The order of the low levels of two electrons on four charges 5/4 (square, R = 1.5 bohr)

Two electrons move in the continuum around fixed point charges: X(1), X(2), X(3) and X(4) go round a square of side R, where R = 1.5. In atomic units Ĥ = h₁ + h₂ + 1/r₁₂, with h = −∇²/2 − (5/4)/r_X(1) − (5/4)/r_X(2) − (5/4)/r_X(3) − (5/4)/r_X(4). Energies omit the Coulomb energy among the centres, 4·(25/16)/1.5 + 2·(25/16)/2.121 ≈ 5.640. The point group is D4h, with X(1) at (1.06, 0, 0), X(2) at (0, 1.06, 0), X(3) at (−1.06, 0, 0) and X(4) at (0, −1.06, 0). Levels are numbered 1¹A₁g, 2¹A₁g, … in each sector. How much of their order can be proved?

Bounds are rounded outwards (lower ones down, upper ones up). Gaps come from the printed numbers.

The states of h below −0.59 are counted by the eigenvalues above 1 of its Birman–Schwinger kernel. Expanding that in 1540 Sturmians, with a bound on the rest, shows that eigenvalue number 30 is at most 0.963, so there are only 29: 5×a₁g + 5×eu + 4×a₂u + 2×b₁g + 2×b₂g + 2×eg + b₂u + b₁u. Gaussian orbitals |i⟩ approximate those, and 2×a₁g + b₁g + 2×eu + b₂g + eg more allow for correlation. Bounds on their residuals prove h ≥ Σ eᵢ|i⟩⟨i| − 0.59(1 − P), where P projects on all 39. These are the main ones used below, with their radius about the centre of charge and their e:

orbital | √⟨r²⟩ | e
1a₁g | 1.17 | −3.509
1eu | 1.49 | −2.598
1a₂u | 1.82 | −1.909
1b₁g | 1.84 | −1.756
2a₁g | 2.5 | −1.547
1b₂g | 2.4 | −1.382
1eg | 2.6 | −1.251
3a₁g | 2.5 | −1.246
2eu | 3.2 | −1.183

Without repulsion a configuration has its bare energy, the sum of its e. A state with an electron outside P is only known to lie above −3.509 − 0.59 = −4.099, a ceiling on every bound from these orbitals. Bazley's projection restores part of the repulsion: by Cauchy–Schwarz, 1/r₁₂ is at least the operator that is (Q r₁₂ Q)⁻¹ on a set Q of configurations and 0 elsewhere, so that replacement lowers every level. Here Q holds all 1521 products, and the true Ĥ in the same space gives upper bounds (21 s). Each gap is relative to the level's distance below the one-electron ion at −3.508.

level | leading configuration (uncertified) | its bare energy | lower | upper | gap
1¹A₁g | (1a₁g)² 96% | −3.509 − 3.509 = −7.018 | −6.272 | −6.242 | 1.1%
1³Eu | 1a₁g 1eu 99% | −3.509 − 2.598 = −6.107 | −5.576 | −5.568 | 0.39%
1¹Eu | 1a₁g 1eu 95% | −3.509 − 2.598 = −6.107 | −5.325 | −5.284 | 2.3%
1³A₂u | 1a₁g 1a₂u 98% | −3.509 − 1.909 = −5.418 | −4.920 | −4.903 | 1.2%
1¹A₂u | 1a₁g 1a₂u 94% | −3.509 − 1.909 = −5.418 | −4.836 | −4.796 | 3.1%
1¹B₁g | 1a₁g 1b₁g 59% | −3.509 − 1.756 = −5.265 | −4.812 | −4.806 | 0.46%
1³B₁g | 1a₁g 1b₁g 97% | −3.509 − 1.756 = −5.265 | −4.740 | −4.725 | 1.2%
1¹B₂g | (1eu)² 81% | −2.598 − 2.598 = −5.196 | −4.666 | −4.657 | 0.78%
1³A₂g | (1eu)² 99% | −2.598 − 2.598 = −5.196 | −4.649 | −4.640 | 0.80%
1³A₁g | 1a₁g 2a₁g 96% | −3.509 − 1.547 = −5.056 | −4.646 | −4.639 | 0.62%
2¹A₁g | 1a₁g 2a₁g 89% | −3.509 − 1.547 = −5.056 | −4.593 | −4.569 | 2.3%
3¹A₁g | (1eu)² 82% | −2.598 − 2.598 = −5.196 | −4.523 | −4.488 | 3.6%
1³B₂g | 1a₁g 1b₂g 95% | −3.509 − 1.382 = −4.891 | −4.456 | −4.445 | 1.2%
2¹B₁g | (1eu)² 52% | −2.598 − 2.598 = −5.196 | −4.431 | −4.377 | 6.2%
2¹B₂g | 1a₁g 1b₂g 73% | −3.509 − 1.382 = −4.891 | −4.393 | −4.364 | 3.4%
1¹Eg | 1a₁g 1eg 89% | −3.509 − 1.251 = −4.760 | −4.365 | −4.351 | 1.7%
1³Eg | 1a₁g 1eg 94% | −3.509 − 1.251 = −4.760 | −4.363 | −4.349 | 1.7%
2³Eu | 1a₁g 2eu 95% | −3.509 − 1.183 = −4.692 | −4.354 | −4.347 | 0.83%
2³A₁g | 1a₁g 3a₁g 93% | −3.509 − 1.246 = −4.755 | −4.353 | −4.338 | 1.8%
2¹Eu | 1a₁g 2eu 90% | −3.509 − 1.183 = −4.692 | −4.336 | −4.322 | 1.7%
4¹A₁g | 1a₁g 3a₁g 78% | −3.509 − 1.246 = −4.755 | −4.330 | −4.304 | 3.3%

The same calculation puts every other level at −4.216 or above, so exactly 9·1 + 3·2 + 6·3 + 3·6 = 51 states lie lower, counting each level's spin and spatial degeneracy. The proved order is 1¹A₁g < 1³Eu < 1¹Eu < 1³A₂u < {1¹A₂u, 1¹B₁g} < 1³B₁g < 1¹B₂g < {1³A₂g, 1³A₁g} < 2¹A₁g < 3¹A₁g < 1³B₂g < {2¹B₁g, 2¹B₂g, 1¹Eg, 1³Eg, 2³Eu, 2³A₁g} < {2¹Eu, 4¹A₁g}, with chains of overlapping enclosures in braces. Within braces, 2¹B₁g lies below 1¹Eg, 1³Eg, 2³Eu and 2³A₁g; 2¹B₂g lies below 1³Eg, 2³Eu and 2³A₁g. Repulsion puts 1³B₂g below 2¹B₁g, although 1a₁g 1b₂g starts 0.305 above (1eu)².

Separate Temple–Lehmann bounds with correlated Gaussians narrow 1¹A₁g to [−6.24571839, −6.24571435], 1³Eu to [−5.5688825, −5.5688460] and 1¹Eu to [−5.2895848, −5.2894982].

Where one configuration makes up at least half of both a triplet and a singlet of the same symmetry, the best of these enclosures test Hund's rule. The means are those of the pure configuration in each spin:

configuration | levels | ⟨r₁₂⟩ | ⟨1/r₁₂⟩ | singlet − triplet | lower level
1a₁g 1eu | 1³Eu, 1¹Eu | 2.04, 1.44 | 0.555, 0.912 | [0.2792612, 0.2793843] | triplet
1a₁g 1a₂u | 1³A₂u, 1¹A₂u | 2.15, 1.86 | 0.537, 0.686 | [0.067, 0.124] | triplet
1a₁g 1b₁g | 1³B₁g, 1¹B₁g | 2.05, 1.98 | 0.562, 0.699 | [−0.087, −0.066] | singlet
1a₁g 2a₁g | 1³A₁g, 2¹A₁g | 2.62, 2.54 | 0.443, 0.553 | [0.046, 0.077] | triplet
1a₁g 1b₂g | 1³B₂g, 2¹B₂g | 2.46, 2.42 | 0.476, 0.532 | [0.052, 0.092] | triplet
1a₁g 1eg | 1³Eg, 1¹Eg | 2.65, 2.63 | 0.441, 0.471 | [−0.016, 0.012] | undecided
1a₁g 2eu | 2³Eu, 2¹Eu | 3.24, 3.22 | 0.365, 0.407 | [0.011, 0.032] | triplet
1a₁g 3a₁g | 2³A₁g, 4¹A₁g | 2.63, 2.61 | 0.443, 0.475 | [0.008, 0.049] | triplet